Weighted cluster bounds for the Kondo lattice model on the three-leg ladder at n = 1

Spin-½ electrons move on an infinite one-dimensional lattice with sites A, B and C in each cell. Each site i also has a localized spin ½, labelled i′. Each cell's bonds, with the far end's cell offset in brackets, are of three types:
  α (legs): A–A(1), C–C(1), with t = 1
  β (legs): B–B(1), with t = 1
  γ (rungs): A–B, B–C, with t = 0.5
Coordination numbers are 3 for A and C, and 4 for B.

  H = −Σ_bonds t T_ij + Σ_sites J_K S_i·S_i′,

with T_ij = Σ_σ (c†_iσ c_jσ + h.c.) and S_i the spin at i. Here J_K = 4. There is n = 1 electron per site, and e is the ground-state energy per site. How well do clusters of 2 to 5 sites, and stars, bound e from below?

Bounds are rounded outwards (lower ones down, upper ones up), and levels are rounded down unless marked “about”. Gaps and percentages come from the printed numbers.

Single bonds. Sharing each site's terms equally among its bonds writes H as a sum of two-site operators h.
  α, 2 per cell (1 = A, 2 = A): h = −T_12 + (4/3)(S_1·S_1′ + S_2·S_2′). With N = 0 to 4 electrons the lowest levels are 0, −1/3 − (1/3)√19 ≥ −1.7863, −2.5964, −1/3 − (1/3)√19 ≥ −1.7863 and 0.
  β, 1 per cell (1 = B, 2 = B): h = −T_12 + (S_1·S_1′ + S_2·S_2′). The levels are 0, −0.25 − 0.5√7 ≥ −1.5729, −2.3074, −0.25 − 0.5√7 ≥ −1.5729 and 0.
  γ, 2 per cell (1 = A, 2 = B): h = −0.5 T_12 + (4/3) S_1·S_1′ + S_2·S_2′. The levels are 0, −1.2624, −1.9059, −1.2624 and 0.
The minima add, so e ≥ [2 × (−2.5964) − 2.3074 + 2 × (−1.9059)]/3 ≥ −3.7707.

Stars. Give each site its own terms and half of each of its bonds. Its neighbours then enter through a single orbital 2, with hopping ½√(Σt²).
  A and C: Σt² = 2 × 1² + 0.5², so h = −0.75 T_12 + 4 S_1·S_1′, with lowest levels 0, −1.5 − 0.75√5 ≥ −3.1771, −3.2010, −1.5 − 0.75√5 ≥ −3.1771 and 0 for N = 0 to 4.
  B: Σt² = 2 × 1² + 2 × 0.5², so h = −√0.625 T_12 + 4 S_1·S_1′, with lowest levels 0, −1.5 − 0.25√46 ≥ −3.1956, −2 − 0.5√6 ≥ −3.2248, −1.5 − 0.25√46 ≥ −3.1956 and 0 for N = 0 to 4.
So e ≥ [2 × (−3.2010) − 3.2248]/3 ≥ −3.2090.

Upper bounds come from trial states. Uncorrelated sites, filled at random so as to minimize just the on-site terms, have energy −3. A Fermi sea among frozen local spins (hardly any net spin) gives e ≤ −1.7339. Matrix-product states of bond dimension 16, 40 and 100 give e ≤ −3.1401, −3.1826 and −3.1957. A gap is the distance from a lower bound to −3.1957, relative to the energy −3 + 3.1957 = 0.1957 gained over the uncorrelated sites.

Anderson's clusters. Averaging a ground state over the lattice's symmetries keeps its energy and gives equivalent terms equal means. The equivalent sites are A ~ C. So if a cluster operator h has the same total coefficient, for each type of term, as one cell of H, then 3e = ⟨h⟩, which is at least the lowest level λ of h over all sectors of particle number and Sᶻ. Particle–hole symmetry makes a chemical potential unnecessary. A cluster's means refer to the lowest state of h, or to a mixture if there are several. Several clusters (I, II, …) may share h, and then their λ add. In equal sharing, each of them counts once for every symmetric copy that it has per cell. The table gives the lower bound on e when each total is shared equally, and when the shares are optimized. Sites are named by position, so B1 is site B of cell 1.
row | sites | shape | bonds | largest sector | equal weights | optimized | gap | seconds
(a) | A0 B0 A1; B0 B1 B2 | path; path | 1α 1γ; 2β | 56 | −3.5273 | −3.3704 | 89% | 0.1
(b) | A0 B0 A1; A0 B0 B1 | path; path | 1α 1γ; 1β 1γ | 56 | −3.6465 | −3.4141 | 112% | 0.2
(c) | A0 B0 A1 B1 | 4-ring | 1α 1β 2γ | 346 | −3.4036 | −3.4036 | 106% | <0.1
(d) | A0 B0 A1 B1 A2 | 4-ring, one dangling site | 2α 1β 2γ | 2252 | −3.3430 | −3.2761 | 41% | 3
No row reaches the star bound.

Number the sites as listed, from 1. Row (a) has bonds α 13, γ 12 in I and β 12 23 in II. In its certificate, h is the sum over rows of the coefficient times the average of the operators.
operators | equal share | mean at equal shares (uncertified) | optimized coefficient, rounded
S_i·S_i′ on A and C, total 8:
  I: S_1·S_1′ | 1/2 | −0.61 | 7.65
  I: S_3·S_3′ | 1/2 | −0.64 | 0.35
S_i·S_i′ on B, total 4:
  I: S_2·S_2′ | 4/7 | −0.71 | 0
  II: S_1·S_1′, S_3·S_3′ | 2/7 | −0.51 | 0.04
  II: S_2·S_2′ | 1/7 | −0.31 | 3.96
The terms that leave no choice add −2 T_13 − T_12 on I; −(T_12 + T_23)/2 on II.
With 0, 1, 2, … electrons the lowest levels are about 0.00, −6.51, −6.931, −6.936, −6.931, −6.51, 0.00 on I; 0.00, −3.130, −3.161, −3.175, −3.161, −3.130, 0.00 on II. The proved minima give e ≥ [−6.9362 − 3.1750]/3 = −3.3704. Equal weights let ⟨S_2·S_2′⟩ in II exceed ⟨S_2·S_2′⟩ in I by 0.40, and the optimum brings both to about −0.70.

Reweighting (a) gains 0.1569, or 47% of its gap at equal weights.

The gap 0.1747 of (a) splits among the terms of H by the difference of their uncertified means:
term | coefficient per site | mean in the bound | in the best trial state | part of the gap
T_ij on α bonds | −2/3 | 0.8205 | 0.3380 | 0.322
T_ij on β bonds | −1/3 | 0.3675 | 0.3363 | 0.010
T_ij on γ bonds | −1/3 | 0.3958 | 0.1586 | 0.079
S_i·S_i′ on A and C | 8/3 | −0.6124 | −0.7029 | −0.241
S_i·S_i′ on B | 4/3 | −0.7019 | −0.6984 | 0.005

Result: −3.2090 ≤ e ≤ −3.1957, a gap of 6.8%. The lower bound comes from the stars, as worked above.